Cutting planes from counting electrons and coupling spins: 9 electrons in 8 orbitals of CuCl₃⁻

CuCl₃⁻, trigonal planar at the metal. It lies in the xz plane. We keep 9 electrons in 8 localized ROHF/def2-SVP orbitals of the doublet, and freeze the other 72. Filled in the mean field: 1 = dxy(Cu), 2 = d(Cu), 3 = p(Cl3), 4 = p(Cl4). Half filled: 5 = d′(Cu). Empty: 6 = outer dxy(Cu), 7 = outer d(Cu), 8 = outer σ(Cl3–Cu–Cl4). Outer orbitals lie beyond the valence shells.

H = Σ h_pq E_pq + ½ Σ (pq|rs)(E_pq E_rs − δ_qr E_ps), where E_pq = a_p†a_q + b_p†b_q, and a and b annihilate up and down electrons. Our bounds are for this finite model, defined by these rounded integrals, with h_pq = h_qp, (pq|rs) = (qp|rs) = (rs|pq) and all others zero. Repulsion integrals under 8 were replaced by their mean field. All energies are in millihartree.
h11 = −5584, h22 = −5521, h33 = −2292, h44 = −2292, h55 = −5401, h66 = −2522, h77 = −2406, h88 = −2231, h16 = 921, h23 = 2, h24 = −2, h25 = 53, h27 = 909, h34 = 15, h35 = 266, h38 = 165, h45 = −266, h48 = −165, h57 = −15, h58 = 473, h78 = −35
(11|11) = 1075, (11|22) = 1010, (11|33) = 243, (11|44) = 243, (11|55) = 975, (11|66) = 621, (11|77) = 602, (11|88) = 384, (22|22) = 1062, (22|33) = 241, (22|44) = 241, (22|55) = 956, (22|66) = 598, (22|77) = 622, (22|88) = 383, (33|33) = 513, (33|44) = 149, (33|55) = 247, (33|66) = 241, (33|77) = 234, (33|88) = 287, (44|44) = 513, (44|55) = 247, (44|66) = 241, (44|77) = 234, (44|88) = 287, (55|55) = 1038, (55|66) = 577, (55|77) = 574, (55|88) = 394, (66|66) = 484, (66|77) = 455, (66|88) = 329, (77|77) = 483, (77|88) = 327, (88|88) = 335
(12|12) = 29, (15|15) = 40, (16|16) = 120, (17|17) = 8, (25|25) = 46, (26|26) = 8, (27|27) = 121, (38|38) = 29, (48|48) = 29, (56|56) = 9, (57|57) = 11, (58|58) = 40, (67|67) = 14, (68|68) = 8, (78|78) = 14
(11|16) = −252, (11|25) = −21, (11|27) = −231, (11|35) = −53, (11|38) = −30, (11|45) = 53, (11|48) = 30, (11|57) = 8, (11|58) = −132, (22|16) = −230, (22|27) = −245, (22|35) = −53, (22|38) = −30, (22|45) = 53, (22|48) = 30, (22|58) = −128, (33|35) = 24, (33|38) = 23, (33|45) = 10, (33|48) = 18, (33|58) = 8, (33|78) = 9, (44|35) = −10, (44|38) = −18, (44|45) = −24, (44|48) = −23, (44|58) = 8, (44|78) = 9, (55|16) = −224, (55|27) = −219, (55|35) = −57, (55|38) = −29, (55|45) = 57, (55|48) = 29, (55|58) = −144, (66|16) = −72, (66|25) = −8, (66|27) = −72, (66|35) = −27, (66|38) = −27, (66|45) = 27, (66|48) = 27, (66|58) = −48, (77|16) = −76, (77|27) = −70, (77|35) = −28, (77|38) = −28, (77|45) = 28, (77|48) = 28, (77|58) = −48, (88|16) = −28, (88|27) = −28, (88|35) = −12, (88|38) = −18, (88|45) = 12, (88|48) = 18, (88|78) = 15
(12|15) = 11, (12|17) = −9, (12|26) = −8, (12|67) = 11, (15|18) = −8, (15|56) = −14, (15|68) = 8, (16|27) = 104, (16|35) = 14, (16|45) = −14, (16|58) = 53, (17|26) = 8, (25|28) = −9, (25|57) = −16, (25|78) = 10, (27|35) = 14, (27|45) = −14, (27|58) = 52, (35|58) = 9, (45|58) = −9

How far can a lower bound on the energy E of the lowest doublet be raised by linear inequalities that can be derived by hand, with no new matrix conditions? The variational 2-RDM (two-electron reduced density matrix) lower bound, or bootstrap, is a semidefinite program. Its unknowns are the one- and two-body moments (expectation values), and it minimizes ⟨H⟩ under conditions that the true state meets. The moments that it finds, the minimizer, need not be those of any state. They can be taken real, and averaged over spin rotations and the changes of orbitals' signs that leave H unchanged. For an open shell, averaging over rotations makes the program smaller but the bound weaker. We start with the sum rules ⟨N⟩ = 9, ⟨E_pq N⟩ = 9⟨E_pq⟩ and ⟨S²⟩ = ¾, and with ⟨O†O⟩ ≥ 0 for every O that removes two electrons (the P condition), adds two (Q) or moves one (G). At each step we try several further conditions, and keep the cheapest that gains at least two thirds as much as the best.

For orbital 1, say, n1 = E11, m1 = 2 − n1, q1 = n1 − 1, S1 is its spin, and z1, s1 and d1 project on zero, single and double occupation. A configuration lists the number of electrons in each orbital. The upper bound comes from a truncated configuration-interaction (CI) trial state, here CISD (up to two electrons moved from 22221000), at −20427.832. Its main configurations, with their weights rounded down, are 22221000 98.9%, 11221110 0.30%, 02221200 0.12%, 20221020 0.11%, 22212000 0.08%, 22122000 0.08%. We build several such states with the help of full CI, which is affordable here, and pick one with a small error. Full CI also guides the search, by showing how much is left to gain. Numbers are computed in floating point unless they are called proved. Proved bounds are rounded outwards. Unproved energies and gains can be off by 1 in their last digit, as we round them so that they add up. Working uses the printed numbers, an expectation value given without working uses the unrounded moments, and a 0 may be a small number rounded.

Step 1. P, Q and G give −20434.020, which leaves a gap of 6.188. We show a few of the moments, rounded, in units of 10⁻⁴. We mostly pick ones that differ a lot from the trial state's, or that a test below depends on.
moment | meaning | trial state | minimizer
d8 | outer σ(Cl3–Cu–Cl4) doubly occupied | 5 | 19
q5 | excess electrons in d′(Cu) | 14 | 135
s5 | d′(Cu) singly occupied | 9963 | 9857
m3n8 | holes in p(Cl3) times electrons in outer σ(Cl3–Cu–Cl4) | 13 | 55
m4n8 | holes in p(Cl4) times electrons in outer σ(Cl3–Cu–Cl4) | 13 | 55
S5·S8 | spin correlation of d′(Cu) and outer σ(Cl3–Cu–Cl4) | −3 | −24
E61E72 | electrons from dxy(Cu) to outer dxy(Cu) and from d(Cu) to outer d(Cu) | −1088 | −1204
Against the trial state, the minimizer changes the terms of H that move no electrons by +6.85. Among the others, it saves most on moving two electrons from dxy(Cu) and d(Cu) to outer dxy(Cu) and outer d(Cu) (−2.36), then two electrons from dxy(Cu) and d′(Cu) to outer dxy(Cu) and outer σ(Cl3–Cu–Cl4) (−2.32), then two electrons from d(Cu) and d′(Cu) to outer d(Cu) and outer σ(Cl3–Cu–Cl4) (−1.86).

To find the numbered tests, we scan thousands of simple inequalities at the minimizer, and pick a few that it breaks, favouring short ones with a large estimated gain.

(1) W = 3 S5·S8 − S3·S8 vanishes unless outer σ(Cl3–Cu–Cl4) has an unpaired electron. If only orbital 5 has one too, W ≥ −9/4, and if only 3 has, W ≥ −¼. If both have, W is ½ in the quartet and −½ ± ½√13 in the doublets. So, rounding down, W ≥ −(19/8) s8.
⟨(19/8) s8 + 3 S5·S8 − S3·S8⟩ = (19/8)(4) + 3(−24) − 1 = −63.5, which is impossible. The trial state gives 34. Mixing in 63.5/97.5 ≈ 65% of the trial state would repair it, so alone it can close at most that much of the gap.

(2) The spin of outer σ(Cl3–Cu–Cl4) can't pair fully with p(Cl4) and d′(Cu) at once. They have spin j ≤ 1, and its product with a spin ½ is at least −(j + 1)/2. So S8·(S4 + S5) ≥ −s8.
⟨s8 + S4·S8 + S5·S8⟩ = 4 + 1 + (−24) = −19, which is impossible. The trial state gives 15.9. So alone it can close at most 19/34.9 ≈ 54% of the gap.

(3) X = m3 + m4 − n8, or 4 less the electrons in p(Cl3), p(Cl4) and outer σ(Cl3–Cu–Cl4), takes integer values, so X² ≥ X.
⟨X⟩ = ⟨m3 + m4 − n8⟩ = 59 + 59 − 41 = 77
⟨X²⟩ = ⟨m3 + m4 + n8 + 2 z3 + 2 z4 + 2 d8 + 2 m3m4 − 2 m3n8 − 2 m4n8⟩ = 59 + 59 + 41 + 2(9) + 2(9) + 2(19) + 2(22) − 2(55) − 2(55) = 57
⟨½X(X − 1)⟩ = ½(57) − ½(77) = −10, which is impossible. The trial state gives 12.6. So alone it can close at most 10/22.6 ≈ 44% of the gap.

A condition's cost is its number of Lagrange multipliers: one for an equation or inequality, and r(r + 1)/2 for each spin block with r rows, which makes 6304 for P, Q and G. Its gain is the rise in the bound when we add it and solve again.
condition | cost | gain
(1) alone | 1 | 0.340
(2) alone | 1 | 0.228
(3) alone | 1 | 0.075
(1), (2) and (3) | 3 | 0.361
(3) for every choice of orbitals | 56 | 0.089
(2) for every choice of orbitals | 168 | 0.290
(1) for every choice of orbitals | 336 | 0.358
We keep (1) alone, and the gap falls to 5.848.

Step 2.
moment | meaning | trial state | minimizer
q5 | excess electrons in d′(Cu) | 14 | 114
s5 | d′(Cu) singly occupied | 9963 | 9874
m2q5 | holes in d(Cu) times excess electrons in d′(Cu) | 0 | 73
m3n8 | holes in p(Cl3) times electrons in outer σ(Cl3–Cu–Cl4) | 13 | 54
E61E72 | electrons from dxy(Cu) to outer dxy(Cu) and from d(Cu) to outer d(Cu) | −1088 | −1203

(4) X = q5 + 2 n8 − m3 − m4 takes integer values, so X² ≥ X.
⟨X⟩ = ⟨q5 + 2 n8 − m3 − m4⟩ = 114 + 2(42) − 53 − 54 = 91
⟨X²⟩ = ⟨1 + m3 + m4 + 4 n8 + 2 z3 + 2 z4 − s5 + 8 d8 + 2 m3m4 − 2 m3q5 − 4 m3n8 − 2 m4q5 − 4 m4n8 + 4 q5n8⟩ = 10000 + 53 + 54 + 4(42) + 2(9) + 2(9) − 9874 + 8(18) + 2(24) − 2(11) − 4(54) − 2(13) − 4(54) + 4(−28) = 37
⟨½X(X − 1)⟩ = ½(37) − ½(91) = −27, which is impossible. The trial state gives 9. So alone it can close at most 27/36 ≈ 75% of the gap.

(5) An odd number of electrons in d(Cu), d′(Cu) and outer d(Cu) leaves a net spin. With Y = m2 − q5 − n7 and T = S2 + S5 + S7, Y + 2Tz is odd, so its square is at least 1, and averaging over rotations gives 3Y² + 4T² ≥ 3.
⟨Y²⟩ = ⟨1 + m2 + n7 + 2 z2 − s5 + 2 d7 − 2 m2q5 − 2 m2n7 + 2 q5n7⟩ = 10000 + 110 + 86 + 2(18) − 9874 + 2(20) − 2(73) − 2(124) + 2(38) = 80
⟨T²⟩ = ⟨¾ s2 + ¾ s5 + ¾ s7 + 2 S2·S5 + 2 S2·S7 + 2 S5·S7⟩ = ¾(73) + ¾(9874) + ¾(46) + 2(−3) + 2(−36) + 2(−11) ≈ 7395
⟨3Y² + 4T² − 3⟩ = 3(80) + 4(7395) − 30000 = −180, which is impossible. The trial state gives 3.4.

condition | cost | gain
(4) alone | 1 | 0.074
(5) alone | 1 | 0.098
(2) alone | 1 | 0.000
(5) for every choice of orbitals | 56 | 0.427
(2) for every choice of orbitals | 168 | 0.004
The last addition has cut the gain of (2) from 0.228 to 0.000. We keep (5) for every choice of orbitals, and the gap falls to 5.421.

Step 3. The unit is now 10⁻⁵.
moment | meaning | trial state | minimizer
q5 | excess electrons in d′(Cu) | 140 | 809
s5 | d′(Cu) singly occupied | 99634 | 99093
m1n6 | holes in dxy(Cu) times electrons in outer dxy(Cu) | 916 | 1283
m4n8 | holes in p(Cl4) times electrons in outer σ(Cl3–Cu–Cl4) | 129 | 377
E61E72 | electrons from dxy(Cu) to outer dxy(Cu) and from d(Cu) to outer d(Cu) | −10879 | −12126

(6) An odd number of electrons in p(Cl3), p(Cl4), d′(Cu) and outer σ(Cl3–Cu–Cl4) leaves a net spin. With Y = m3 + m4 − q5 − n8 and T = S3 + S4 + S5 + S8, Y + 2Tz is odd, so 3Y² + 4T² ≥ 3.
⟨Y²⟩ = ⟨1 + m3 + m4 + n8 + 2 z3 + 2 z4 − s5 + 2 d8 + 2 m3m4 − 2 m3q5 − 2 m3n8 − 2 m4q5 − 2 m4n8 + 2 q5n8⟩ = 100000 + 376 + 382 + 389 + 2(82) + 2(82) − 99093 + 2(164) + 2(29) − 2(162) − 2(370) − 2(170) − 2(377) + 2(−149) = 312
⟨T²⟩ = ⟨¾ s3 + ¾ s4 + ¾ s5 + ¾ s8 + 2 S3·S4 + 2 S3·S5 + 2 S3·S8 + 2 S4·S5 + 2 S4·S8 + 2 S5·S8⟩ = ¾(212) + ¾(218) + ¾(99093) + ¾(62) + 2(−9) + 2(−16) + 2(2) + 2(−18) + 2(11) + 2(−49) ≈ 74531
⟨3Y² + 4T² − 3⟩ = 3(312) + 4(74531) − 300000 = −940, which is impossible. The trial state gives 158. So alone it can close at most 940/1098 ≈ 86% of the gap.

(7) X = m1 + m2 − n6 − n7, or 4 less the electrons in dxy(Cu), d(Cu), outer dxy(Cu) and outer d(Cu), takes integer values, so X² ≥ X.
⟨X⟩ = ⟨m1 + m2 − n6 − n7⟩ = 1128 + 1068 − 904 − 852 = 440
⟨X²⟩ = ⟨m1 + m2 + n6 + n7 + 2 z1 + 2 z2 + 2 d6 + 2 d7 + 2 m1m2 − 2 m1n6 − 2 m1n7 − 2 m2n6 − 2 m2n7 + 2 n6n7⟩ = 1128 + 1068 + 904 + 852 + 2(196) + 2(189) + 2(175) + 2(163) + 2(402) − 2(1283) − 2(413) − 2(414) − 2(1217) + 2(383) = 314
⟨½X(X − 1)⟩ = ½(314) − ½(440) = −63, which is impossible. The trial state gives 13.3. So alone it can close at most 63/76.3 ≈ 83% of the gap.

A triangle inequality says that the probabilities of an occupation pattern on three spin orbitals and of its opposite have a nonnegative sum.
condition | cost | gain
(6) alone | 1 | 0.088
(7) alone | 1 | 0.036
(4) alone | 1 | 0.025
(2) for every choice of orbitals | 168 | 0.000
all triangle inequalities | 1120 | 0.186
We keep all triangle inequalities, and the gap falls to 5.235.

In one more step we solve with 3 conditions, but the one that we would keep narrows the gap by under 1%. We stop without it.

Erdahl's T1 condition is ⟨O†O + OO†⟩ ≥ 0 for any sum O of products of three annihilators. The three-body terms cancel. T2 is like T1, but for products of a creator followed by two annihilators. T2′ extends T2 by letting each of its two squares add its own single annihilators, on any of the same orbitals, to O.
These three additions cost 1177, and close 15% of the gap. Leaving out each addition in turn would lose 0.000, 0.000 and 0.186. So (5) for every choice of orbitals, for one, could now be dropped. For comparison, P, Q and G would leave 4.571 with all of T1 at a cost of 15792, or 1.092 with all of T2′ at a cost of 164856. On top of all of T2′, our inequalities would add next to nothing.

For the member of the multiplet with Sz = S, which S₊ annihilates, instead of the average over rotations, P, Q and G alone would cost 18200 and leave an energy gap of 3.461.

For the conditions that we kept, the Lagrange multipliers write H as a constant plus terms with nonnegative expectation values (a sum-of-squares certificate, too long to print). Rounding them and the trial state, checking in exact arithmetic and rounding the result outwards proves −20433.067 ≤ E ≤ −20427.831.
Evaluating the certificate in the trial state shows where the remaining gap is, rounded so as to add up: 0.293 in P, 1.154 in Q, 3.182 in G, 0.023 in (5) for every choice of orbitals and 0.583 in all triangle inequalities. The other condition has under 0.001. Full CI gives −20428.706, so 0.874 of the gap is the trial state's own error.